Bounding H² instead of H: the Majorana–Hubbard model on a graph of six sites and seven bonds

The γᵢ are Hermitian, with γᵢγⱼ + γⱼγᵢ = 2δᵢⱼ, and act on 8 states, of both fermion parities. A string is a Hermitian product such as iγ₁γ₂, and squares to 1. Enclose the lowest eigenvalue E₀ of
  (a) H = 2iγ₁γ₂ + 2iγ₂γ₃ + iγ₃γ₄ + iγ₃γ₅ − 2iγ₄γ₅ + 2iγ₄γ₆ + 2iγ₅γ₆ + γ₂γ₃γ₄γ₅
  (b) H = iγ₁γ₂ + 2iγ₂γ₃ + iγ₃γ₄ + iγ₃γ₅ + 2iγ₄γ₅ + 2iγ₄γ₆ + 2iγ₅γ₆ − γ₁γ₂γ₃γ₅

Bounds are rounded outwards (lower ones down, upper ones up). Percentages come from the rounded numbers as printed.

(a) A sum Σ aP of mutually anticommuting strings squares to Σ a², so it is at least −√(Σ a²). Splitting the terms into such groups,
  2iγ₁γ₂ + γ₂γ₃γ₄γ₅ ≥ −√(4 + 1) = −√5
  2iγ₂γ₃ + iγ₃γ₄ + iγ₃γ₅ ≥ −√(4 + 1 + 1) = −√6
  −2iγ₄γ₅ + 2iγ₄γ₆ + 2iγ₅γ₆ ≥ −√(4 + 4 + 4) = −2√3
and E₀ ≥ −2√3 − √5 − √6 ≥ −8.1497.

In H², only commuting pairs leave cross terms:
  2(2iγ₁γ₂)(iγ₃γ₄) = −4γ₁γ₂γ₃γ₄
  2(2iγ₁γ₂)(iγ₃γ₅) = −4γ₁γ₂γ₃γ₅
  2(2iγ₁γ₂)(−2iγ₄γ₅) = 8γ₁γ₂γ₄γ₅
  2(2iγ₁γ₂)(2iγ₄γ₆) = −8γ₁γ₂γ₄γ₆
  2(2iγ₁γ₂)(2iγ₅γ₆) = −8γ₁γ₂γ₅γ₆
  2(2iγ₂γ₃)(−2iγ₄γ₅) = 8γ₂γ₃γ₄γ₅
  2(2iγ₂γ₃)(2iγ₄γ₆) = −8γ₂γ₃γ₄γ₆
  2(2iγ₂γ₃)(2iγ₅γ₆) = −8γ₂γ₃γ₅γ₆
  2(2iγ₂γ₃)(γ₂γ₃γ₄γ₅) = −4iγ₄γ₅
  2(iγ₃γ₄)(2iγ₅γ₆) = −4γ₃γ₄γ₅γ₆
  2(iγ₃γ₄)(γ₂γ₃γ₄γ₅) = −2iγ₂γ₅
  2(iγ₃γ₅)(2iγ₄γ₆) = 4γ₃γ₄γ₅γ₆
  2(iγ₃γ₅)(γ₂γ₃γ₄γ₅) = 2iγ₂γ₄
  2(−2iγ₄γ₅)(γ₂γ₃γ₄γ₅) = 4iγ₂γ₃
So H² = 23 − 4γ₁γ₂γ₃γ₄ − 4γ₁γ₂γ₃γ₅ + 8γ₁γ₂γ₄γ₅ − 8γ₁γ₂γ₄γ₆ − 8γ₁γ₂γ₅γ₆ + 2iγ₂γ₄ − 2iγ₂γ₅ + 8γ₂γ₃γ₄γ₅ − 8γ₂γ₃γ₄γ₆ − 8γ₂γ₃γ₅γ₆ − 4iγ₄γ₅ + 4iγ₂γ₃. Shifting H cancels γ₂γ₃γ₄γ₅: (H − 4)² = 39 − 4γ₁γ₂γ₃γ₄ − 4γ₁γ₂γ₃γ₅ + 8γ₁γ₂γ₄γ₅ − 8γ₁γ₂γ₄γ₆ − 8γ₁γ₂γ₅γ₆ − 16iγ₁γ₂ + 2iγ₂γ₄ − 2iγ₂γ₅ − 8γ₂γ₃γ₄γ₆ − 8γ₂γ₃γ₅γ₆ + 12iγ₄γ₅ − 12iγ₂γ₃ − 8iγ₃γ₅ − 8iγ₃γ₄ − 16iγ₅γ₆ − 16iγ₄γ₆.

Grouping again,
  −16iγ₁γ₂ − 12iγ₂γ₃ ≤ √(256 + 144) = 20
  2iγ₂γ₄ − 8iγ₃γ₄ − 16iγ₄γ₆ − 8γ₂γ₃γ₅γ₆ ≤ √(4 + 64 + 256 + 64) = 2√97
  −4γ₁γ₂γ₃γ₄ − 4γ₁γ₂γ₃γ₅ ≤ √(16 + 16) = 4√2
  −2iγ₂γ₅ − 8iγ₃γ₅ + 12iγ₄γ₅ − 8γ₂γ₃γ₄γ₆ − 16iγ₅γ₆ ≤ √(4 + 64 + 144 + 64 + 256) = 2√133
  8γ₁γ₂γ₄γ₅ − 8γ₁γ₂γ₄γ₆ − 8γ₁γ₂γ₅γ₆ ≤ √(64 + 64 + 64) = 8√3
Thus (H − 4)² ≤ 59 + 4√2 + 8√3 + 2√97 + 2√133 and E₀ ≥ −7.0126.

For an upper bound, start from the uniform mixture with iγ₂γ₃ = iγ₄γ₆ = −1. With c = cos θ and s = sin θ, U = exp(iθG/2) has U†PU = cP + i·sPG if P anticommutes with G. Apply U in turn for
  G = iγ₄γ₅, c₁ = 21/29, s₁ = 20/29
  G = iγ₁γ₃, c₂ = 21/29, s₂ = 20/29
  G = iγ₅γ₆, c₃ = 4/5, s₃ = 3/5
  G = iγ₃γ₆, c₄ = 24/25, s₄ = 7/25
Only products of the fixed strings have nonzero means in the starting state, so ⟨iγ₁γ₂⟩ = −s₂ = −20/29, ⟨iγ₂γ₃⟩ = −c₂c₄ = −504/725, ⟨iγ₃γ₄⟩ = −c₁c₃s₄ = −588/3625, ⟨iγ₃γ₅⟩ = −s₁s₄ = −28/145, ⟨iγ₄γ₅⟩ = c₁s₃ = 63/145, ⟨iγ₄γ₆⟩ = −c₁c₃c₄ = −2016/3625, ⟨iγ₅γ₆⟩ = −s₁c₄ = −96/145, ⟨γ₂γ₃γ₄γ₅⟩ = c₁c₂s₃c₄ = 31752/105125. This gives ⟨H⟩ = 2·(−20/29) + 2·(−504/725) − 588/3625 − 28/145 − 2·(63/145) + 2·(−2016/3625) + 2·(−96/145) + 31752/105125 ≤ −6.1283.

Hence −7.0126 ≤ E₀ ≤ −6.1283, a gap of 14% of the trial energy's depth below the spectrum's mean (at 0). Numerically (uncertified) E₀ ≈ −6.2454, so the lower bound has 87% of the slack.

(b) Grouping the terms,
  2iγ₂γ₃ + iγ₃γ₄ + iγ₃γ₅ ≥ −√(4 + 1 + 1) = −√6
  2iγ₄γ₅ + 2iγ₄γ₆ + 2iγ₅γ₆ ≥ −√(4 + 4 + 4) = −2√3
  iγ₁γ₂ − γ₁γ₂γ₃γ₅ ≥ −2 (term by term)
and E₀ ≥ −2 − 2√3 − √6 ≥ −7.9136.

The cross terms are
  2(iγ₁γ₂)(iγ₃γ₄) = −2γ₁γ₂γ₃γ₄
  2(iγ₁γ₂)(iγ₃γ₅) = −2γ₁γ₂γ₃γ₅
  2(iγ₁γ₂)(2iγ₄γ₅) = −4γ₁γ₂γ₄γ₅
  2(iγ₁γ₂)(2iγ₄γ₆) = −4γ₁γ₂γ₄γ₆
  2(iγ₁γ₂)(2iγ₅γ₆) = −4γ₁γ₂γ₅γ₆
  2(iγ₁γ₂)(−γ₁γ₂γ₃γ₅) = 2iγ₃γ₅
  2(2iγ₂γ₃)(2iγ₄γ₅) = −8γ₂γ₃γ₄γ₅
  2(2iγ₂γ₃)(2iγ₄γ₆) = −8γ₂γ₃γ₄γ₆
  2(2iγ₂γ₃)(2iγ₅γ₆) = −8γ₂γ₃γ₅γ₆
  2(2iγ₂γ₃)(−γ₁γ₂γ₃γ₅) = 4iγ₁γ₅
  2(iγ₃γ₄)(2iγ₅γ₆) = −4γ₃γ₄γ₅γ₆
  2(iγ₃γ₅)(2iγ₄γ₆) = 4γ₃γ₄γ₅γ₆
  2(iγ₃γ₅)(−γ₁γ₂γ₃γ₅) = 2iγ₁γ₂
  2(2iγ₄γ₆)(−γ₁γ₂γ₃γ₅) = 4iγ₁γ₂γ₃γ₄γ₅γ₆
So H² = 20 − 2γ₁γ₂γ₃γ₄ − 2γ₁γ₂γ₃γ₅ − 4γ₁γ₂γ₄γ₅ − 4γ₁γ₂γ₄γ₆ − 4γ₁γ₂γ₅γ₆ + 2iγ₃γ₅ − 8γ₂γ₃γ₄γ₅ − 8γ₂γ₃γ₄γ₆ − 8γ₂γ₃γ₅γ₆ + 4iγ₁γ₅ + 2iγ₁γ₂ + 4iγ₁γ₂γ₃γ₄γ₅γ₆. Shifting H cancels γ₁γ₂γ₃γ₅, iγ₃γ₅ and iγ₁γ₂: (H − 1)² = 21 − 2γ₁γ₂γ₃γ₄ − 4γ₁γ₂γ₄γ₅ − 4γ₁γ₂γ₄γ₆ − 4γ₁γ₂γ₅γ₆ − 8γ₂γ₃γ₄γ₅ − 8γ₂γ₃γ₄γ₆ − 8γ₂γ₃γ₅γ₆ + 4iγ₁γ₅ − 4iγ₂γ₃ − 4iγ₄γ₅ − 2iγ₃γ₄ − 4iγ₅γ₆ − 4iγ₄γ₆ + 4iγ₁γ₂γ₃γ₄γ₅γ₆.

Grouping again,
  −4iγ₂γ₃ − 2iγ₃γ₄ ≤ √(16 + 4) = 2√5
  4iγ₁γ₅ − 4iγ₄γ₅ − 4γ₁γ₂γ₄γ₆ − 4iγ₅γ₆ ≤ √(16 + 16 + 16 + 16) = 8
  −4γ₁γ₂γ₄γ₅ − 4iγ₄γ₆ − 4γ₁γ₂γ₅γ₆ ≤ √(16 + 16 + 16) = 4√3
  −8γ₂γ₃γ₄γ₅ − 8γ₂γ₃γ₄γ₆ − 8γ₂γ₃γ₅γ₆ ≤ √(64 + 64 + 64) = 8√3
  −2γ₁γ₂γ₃γ₄ + 4iγ₁γ₂γ₃γ₄γ₅γ₆ ≤ 6 (term by term)
Thus (H − 1)² ≤ 35 + 12√3 + 2√5 and E₀ ≥ −6.7626.

For an upper bound, start from the state with iγ₂γ₃ = iγ₄γ₆ = −1, iγ₁γ₅ = 1. Apply U in turn for
  G = iγ₄γ₅, c₁ = 4/5, s₁ = 3/5
  G = iγ₅γ₆, c₂ = 4/5, s₂ = −3/5
  G = iγ₂γ₄, c₃ = 24/25, s₃ = −7/25
Then ⟨iγ₁γ₂⟩ = s₁s₃ = −21/125, ⟨iγ₂γ₃⟩ = −c₃ = −24/25, ⟨iγ₃γ₄⟩ = s₃ = −7/25, ⟨iγ₃γ₅⟩ = 0, ⟨iγ₄γ₅⟩ = c₁s₂c₃ = −288/625, ⟨iγ₄γ₆⟩ = −c₁c₂c₃ = −384/625, ⟨iγ₅γ₆⟩ = −s₁ = −3/5, ⟨γ₁γ₂γ₃γ₅⟩ = c₁c₂c₃ = 384/625. This gives ⟨H⟩ = −21/125 + 2·(−24/25) − 7/25 + 2·(−288/625) + 2·(−384/625) + 2·(−3/5) − 384/625 = −6.3328.

Hence −6.7626 ≤ E₀ ≤ −6.3328, a gap of 6.8% of the trial energy's depth below the spectrum's mean (at 0). Numerically E₀ ≈ −6.4294, so the lower bound has 78% of the slack.